Weighted clusters for the spin-1/2 Heisenberg model on the triangle-decorated PtS net, J = (1, 0.2, 0.8)

Spins 1/2 sit on the infinite PtS net with an extra site joined to both ends of every bond. Its 3D cell has twelve sites (A1, A2, B1, B2, C1 to C8), and B1(0,−1,0) is B1 shifted by (0,−1,0) cells. Each cell's 24 bonds form three symmetry classes:
class 1, J₁ = 1: A1–B1, A1–B1(0,−1,0), A1–B2(0,0,1), A1–B2(0,−1,1), A2–B1, A2–B1(−1,0,0), A2–B2, A2–B2(−1,0,0) (original bonds, making a connected net)
class 2, J₂ = 0.2: A1–C2(0,−1,1), A1–C4, A1–C6, A1–C7, A2–C1, A2–C3, A2–C5(−1,0,0), A2–C8 (making four-arm stars)
class 3, J₃ = 0.8: B1–C1, B1–C3(1,0,0), B1–C6(0,1,0), B1–C7, B2–C2, B2–C4(0,0,−1), B2–C5, B2–C8 (making four-arm stars)
H = Σ J Sᵢ·Sⱼ counts each bond once, with ħ = 1. Bound the ground-state energy per site, e.

Bounds are rounded outwards (lower ones down, upper ones up). Gaps and percentages come from the printed numbers.

Let c₁, c₂, c₃ be the means of ⟨S·S⟩ over each class. Then e = (2/3)c₁ + (2/15)c₂ + (8/15)c₃. Adding angular momenta shows 4c₁ ≥ −3/2 on a four-arm star (A1, B1, B1(0,−1,0), B2(0,0,1), B2(0,−1,1)), 4c₁ + 4c₃ ≥ −5/2 on an eight-arm star and c₁ + c₂ + c₃ ≥ −3/4 on a triangle (A2, B1, C1). Multiplying by 1/30, 0.1 and 2/15 and summing gives e ≥ −0.4000.

Any state bounds e from above. These repeat a unit along the given cell vectors, perhaps with commuting or disjoint gates on top, so that interval arithmetic can evaluate them on the infinite lattice.
optimized unit | repeated by | e ≤
twelve unentangled spins | (1,0,0) (0,1,0) (0,0,1) | −0.2666
twelve spins with 24 commuting gates exp(−iθSᶻSᶻ), one a bond, in local axes | (1,0,0) (0,1,0) (0,0,1) | −0.3304
one 12-site cluster | (1,0,0) (0,1,0) (0,0,1) | −0.3121
one 12-site cluster joined by one 4-site gate | (1,0,0) (0,1,0) (0,0,1) | −0.3246

For Anderson's cluster bound, spread one cell's total couplings, 8 for c₁, 1.6 for c₂ and 6.4 for c₃, over the matching terms in a cluster, to make an operator W. Averaged over its symmetry copies, ⟨W⟩ = 12e in the ground state, so e ≥ λ/12 for its lowest eigenvalue λ. The weights can be tuned, and other terms added with weights that cancel over equivalent places, since neither changes that average. These are six of 50 clusters tried with tuned weights, each the best trade-off of bound and simplicity in its size range, except V, picked as a weaker contrast:
I, B1 with four of its eight neighbours: B1, C6(0,1,0), A1(0,1,0), C7, A1
II, a class-3 bond with six of its seven neighbours: B1, C1, A2, A2(1,0,0), C7, C6(0,1,0), A1, A1(0,1,0)
III, a class-3 bond with its seven neighbours and two further sites: B1, C1, A2, C3(1,0,0), A2(1,0,0), C7, C6(0,1,0), A1, A1(0,1,0), B2(0,0,1), C8
IV, B1 with its eight neighbours and four further sites: B1, C1, C7, C3(1,0,0), C6(0,1,0), A1, A2, A1(0,1,0), A2(1,0,0), C4, C5, C8, C2(0,0,1)
V, A1 with its eight neighbours and four further sites: A1, C4, C6, C7, C2(0,−1,1), B1, B1(0,−1,0), B2(0,0,1), B2(0,−1,1), C2(0,0,1), C4(0,−1,0), C6(0,1,0), C7(0,−1,0)
VI, a class-1 square with twelve of its 20 neighbours: A1, B1, A1(0,1,0), B2(0,0,1), C4, C7, C2(0,0,1), C6(0,1,0), C1, C3(1,0,0), C5(0,0,1), C8(0,0,1), A2, A2(1,0,0), A2(0,0,1), A2(1,0,1)

The table has certified lower bounds on e, with the number of free weights in brackets. The gap is from a row's best bound to the best trial state's energy, relative to that energy's magnitude, 0.3304.
cluster | sites | bonds by class | equal weights | tuned weights | added pair terms | added four-site terms | gap | seconds
I | 5 | 2+2+2 | −0.4193 | none free | none free | none free | 27% | <0.1
II | 8 | 4+3+3 | −0.3525 | −0.3525 (4) | −0.3525 (9) | −0.3525 (61) | 6.7% | 0.3
III | 11 | 6+5+4 | −0.3950 | −0.3416 (8) | −0.3415 (21) | not run | 3.4% | 2
IV | 13 | 4+8+4 | −0.3838 | −0.3415 (1) | −0.3415 (3) | −0.3415 (13) | 3.4% | 1
V | 13 | 4+4+8 | −0.4228 | −0.4226 (1) | −0.4224 (3) | −0.4223 (13) | 28% | 1
VI | 16 | 8+8+8 | −0.3413 | −0.3406 (3) | −0.3401 (7) | not run | 2.9% | 13
On VI, tuned weights close 6.4% of the gap from −0.3413 and added pair terms 4.6%. The 11 sites of III beat the 13 of V by 0.0808.

Number the sites of III from 1 to 11. Each row's terms share its weight evenly.
for | terms | equal weight | mean in a ground state of that W | tuned weight
c₁ | 1–3 | 4/3 | −0.250 | 2.156
c₁ | 1–5 | 4/3 | −0.299 | 1.95
c₁ | 1–8, 1–9 | 8/3 | −0.254 | 3.891
c₁ | 8–10, 9–10 | 8/3 | −0.493 | 0.003
c₂ | 2–3 | 0.32 | 0.189 | 0.913
c₂ | 3–11 | 0.32 | −0.575 | −1.919
c₂ | 4–5 | 0.32 | 0.249 | 0.875
c₂ | 6–8, 7–9 | 0.64 | 0.187 | 1.731
c₃ | 1–2 | 1.6 | −0.325 | 1.598
c₃ | 1–4 | 1.6 | −0.330 | 1.606
c₃ | 1–6, 1–7 | 3.2 | −0.326 | 3.196
Equal weights let c₁ be −0.493 on 8–10 but −0.250 on the equivalent 1–3. Tuning gives these two terms the weights 0.0015 and 2.2, and both means become −0.326 in a mixture of the tuned W's lowest states. For total Sᶻ = 3/2, 5/2, 7/2, 9/2, 11/2, W's lowest levels are −4.0991, −4.0991, −4.0991, −4.0974, 4.0000, and no other sector goes below the least of them. With these rounded weights, interval Cholesky factorization proves W ≥ −4.0992, so e ≥ −0.3416.

That optimum still tells apart operators that the lattice makes equivalent. Added terms equalize the set below, the best of up to four tried, using one of the 13 further free weights.
added terms | mean beforehand | weight
S·S on 1–11 | −0.207 | 0.23
S·S on 6–10, 7–10 | −0.275 | −0.23
The eleven earlier weights are now 1.94, 1.93, 3.92, 0.21, 0.89, −0.07, 0.88, −0.1, 1.62, 1.62, 3.16. With this rounding, W ≥ −4.0976, so e ≥ −0.3415, a gain of 0.0001.

The best lower bound is the table's entry for VI with added pair terms, whose certificate isn't printed. So −0.3401 ≤ e ≤ −0.3304, which is 0.0638 to 0.0735 below the unentangled state's −0.2666.
uncertified mean | optimum of cluster VI | best trial state | difference × coefficient in e
c₁ | −0.3191 | −0.2893 | 0.0199
c₂ | 0.2415 | 0.2353 | −0.0008
c₃ | −0.2991 | −0.3167 | −0.0094
The last column adds up to 0.0097, which is cluster VI's gap.

Retuning cluster IV, without added terms, at other values of J₂ gives these bounds, beside its uncertified means:
J₂ | e ≥ | c₁ | c₂ | c₃
−0.4 | −0.4387 | −0.32 | 0.24 | −0.30
−0.2 | −0.4062 | −0.32 | 0.24 | −0.30
0 | −0.3738 | −0.32 | 0.24 | −0.30
0.4 | −0.3094 | −0.33 | 0.24 | −0.29
0.6 | −0.3423 | −0.22 | −0.37 | −0.09
1 | −0.4470 | −0.12 | −0.42 | −0.17
Used as a trial state at another J₂, the original ground state has energy e + ((2/3)c₂)(J₂ − 0.2), which can't be below that row's bound. Since e ≤ −0.3304, J₂ = 0.4 gives c₂ ≥ (−0.3094 + 0.3304)/(2/15) ≥ 0.157.